A wire network of eight cells at flux 1/5 per square

· 1 · · ·
2 1 · · ·
3 1 4 5 ·
3 6 · 7 8

Equal digits mark the unit squares of one cell, and thin wires follow the cells' outlines. With f = 1/5 flux quanta per square, bound the lowest eigenvalue λ of (−i d/ds − a)², where a is the vector potential along a wire and junctions are Kirchhoff. In a superconductor, λ sets the Little–Parks shift of Tc.

Bounds are rounded outwards (lower ones down, upper ones up). Percentages come from the printed bounds.

From the picture's lower left corner, the junctions are at A(1, 3), B(0, 2), C(1, 2), D(2, 2), E(3, 2), F(1, 1), G(2, 1), H(3, 1), I(4, 1), J(1, 0), K(4, 0). A ring of length P whose flux is δ from an integer costs at least (2πδ/P)². Share out each wire's kinetic energy among rings:

cells enclosed | wires | P | flux | level | share | share×level ≥
1 | AC AD CF DG FG | 8 | 3/5 | π²/100 | 1/2 | 0.0493
2 | AB AC BC | 4 | 1/5 | π²/100 | 1/2 | 0.0493
3 | BC BJ CF FJ | 6 | 2/5 | 4π²/225 | 1/2 | 0.0877
6 | FG FJ GJ | 4 | 1/5 | π²/100 | 1/2 | 0.0493
4, 5 | DE DG EI GH HI | 6 | 2/5 | 4π²/225 | 1/2 | 0.0877
5, 7 | EH EI HK IK | 6 | 2/5 | 4π²/225 | 1/2 | 0.0877
7, 8 | HI HK IK′ | 6 | 2/5 | 4π²/225 | 1/2 | 0.0877
1, 2, 3, 4, 6 | AB AD BJ DE EH GH GJ | 14 | 8/5 | 4π²/1225 | 1/2 | 0.0161

No wire's shares may exceed 1 in all, and each wire collects share×level from every ring through it. The phase θ is for later.

wire | cells beside it | ℓ | θ = 2πf∫x dy | share used | cost per probability
AB | 2 | 2 | 0 | 1 | 0.0493 + 0.0161 = 0.0654
AC | 1, 2 | 1 | −2π/5 | 1 | 0.0493 + 0.0493 = 0.0986
AD | 1 | 4 | −6π/5 | 1 | 0.0493 + 0.0161 = 0.0654
BC | 2, 3 | 1 | 0 | 1 | 0.0493 + 0.0877 = 0.1370
BJ | 3 | 3 | 0 | 1 | 0.0877 + 0.0161 = 0.1038
CF | 1, 3 | 1 | −2π/5 | 1 | 0.0493 + 0.0877 = 0.1370
DE | 4 | 1 | 0 | 1 | 0.0877 + 0.0161 = 0.1038
DG | 1, 4 | 1 | −4π/5 | 1 | 0.0493 + 0.0877 = 0.1370
EH | 4, 5 | 1 | −6π/5 | 1 | 0.0877 + 0.0161 = 0.1038
EI | 5 | 2 | −8π/5 | 1 | 0.0877 + 0.0877 = 0.1754
FG | 1, 6 | 1 | 0 | 1 | 0.0493 + 0.0493 = 0.0986
FJ | 3, 6 | 1 | −2π/5 | 1 | 0.0877 + 0.0493 = 0.1370
GH | 4 | 1 | 0 | 1 | 0.0877 + 0.0161 = 0.1038
GJ | 6 | 2 | −4π/5 | 1 | 0.0493 + 0.0161 = 0.0654
HI | 5, 7 | 1 | 0 | 1 | 0.0877 + 0.0877 = 0.1754
HK | 7 | 2 | −6π/5 | 1 | 0.0877 + 0.0877 = 0.1754
IK | 7, 8 | 1 | −8π/5 | 1/2 | 0.0877
IK′ | 8 | 3 | −2π | 1/2 | 0.0877

The cheapest wire bounds the whole, so λ ≥ 0.0654, set by AB, AD and GJ. From above, London's trial state has constant modulus. If its phase winds (1, 0, 0, 0, 0, 0, 0, 0) times around the cells, its loop currents 2πj obey Kirchhoff's equations, with lengths as resistances and winding − flux as the source:

8j₁ − j₂ − j₃ − j₄ − j₆ = 1 − 3/5
−j₁ + 4j₂ − j₃ = −1/5
−j₁ − j₂ + 6j₃ − j₆ = −2/5
−j₁ + 4j₄ − j₅ = −1/5
−j₄ + 4j₅ − j₇ = −1/5
−j₁ − j₃ + 4j₆ = −1/5
−j₅ + 4j₇ − j₈ = −1/5
−j₇ + 4j₈ = −1/5

Thus j ≈ (0.01332, −0.06849, −0.08728, −0.06916, −0.08995, −0.06849, −0.09065, −0.07266), and Σj×(right side) ≈ 0.1321. Times 4π², over the total length 29, this gives λ ≤ 0.1799. The windings (1, 0, 1, 0, 0, 0, 0, 0) give the next-lowest value, 0.2046.

Solving on each wire gives an exact count. The levels below k² number Σ⌊kℓ/π⌋ plus the negative pivots of the Hermitian matrix with diagonal Σ cot kℓ and off-diagonals −Σexp(iθ)/sin kℓ.

Here every kℓ is below π, so only the pivots count.

k | pivots, A to K | count
0.3943 | 3.39, 3.22, 2.20, 3.94, 4.08, 3.57, 4.49, 3.98, 3.32, 0.775, 0.0031 | 0
0.3944 | 3.39, 3.22, 2.20, 3.94, 4.08, 3.56, 4.49, 3.97, 3.31, 0.769, −0.016 | 1

The count gives 0.155472 ≤ λ ≤ 0.155552. The rings reach 42% of that upper bound, and London's exceeds it by 16%.

The three methods at this and other fields:

flux f | rings' bound, best shares | λ | London's bound | windings
1/16 | 0.0157 | 0.0322 to 0.0323 | 0.0336 | (0, 0, 0, 0, 0, 0, 0, 0)
1/8 | 0.0523 | 0.0969 to 0.0970 | 0.107 | (1, 0, 0, 0, 0, 0, 0, 0)
3/16 | 0.0764 | 0.146 to 0.147 | 0.161 | (1, 0, 0, 0, 0, 0, 0, 0)
1/5 | 0.0674 | 0.155472 to 0.155552 | 0.180 | (1, 0, 0, 0, 0, 0, 0, 0)
1/4 | 0.0649 | 0.161 to 0.162 | 0.221 | (1, 0, 1, 0, 0, 0, 0, 0)
3/8 | 0.0653 | 0.206 to 0.207 | 0.363 | (1, 0, 1, 0, 1, 0, 0, 0)
1/2 | 0.108 | 0.259 to 0.260 | 0.438 | (2, 0, 1, 0, 1, 0, 0, 1)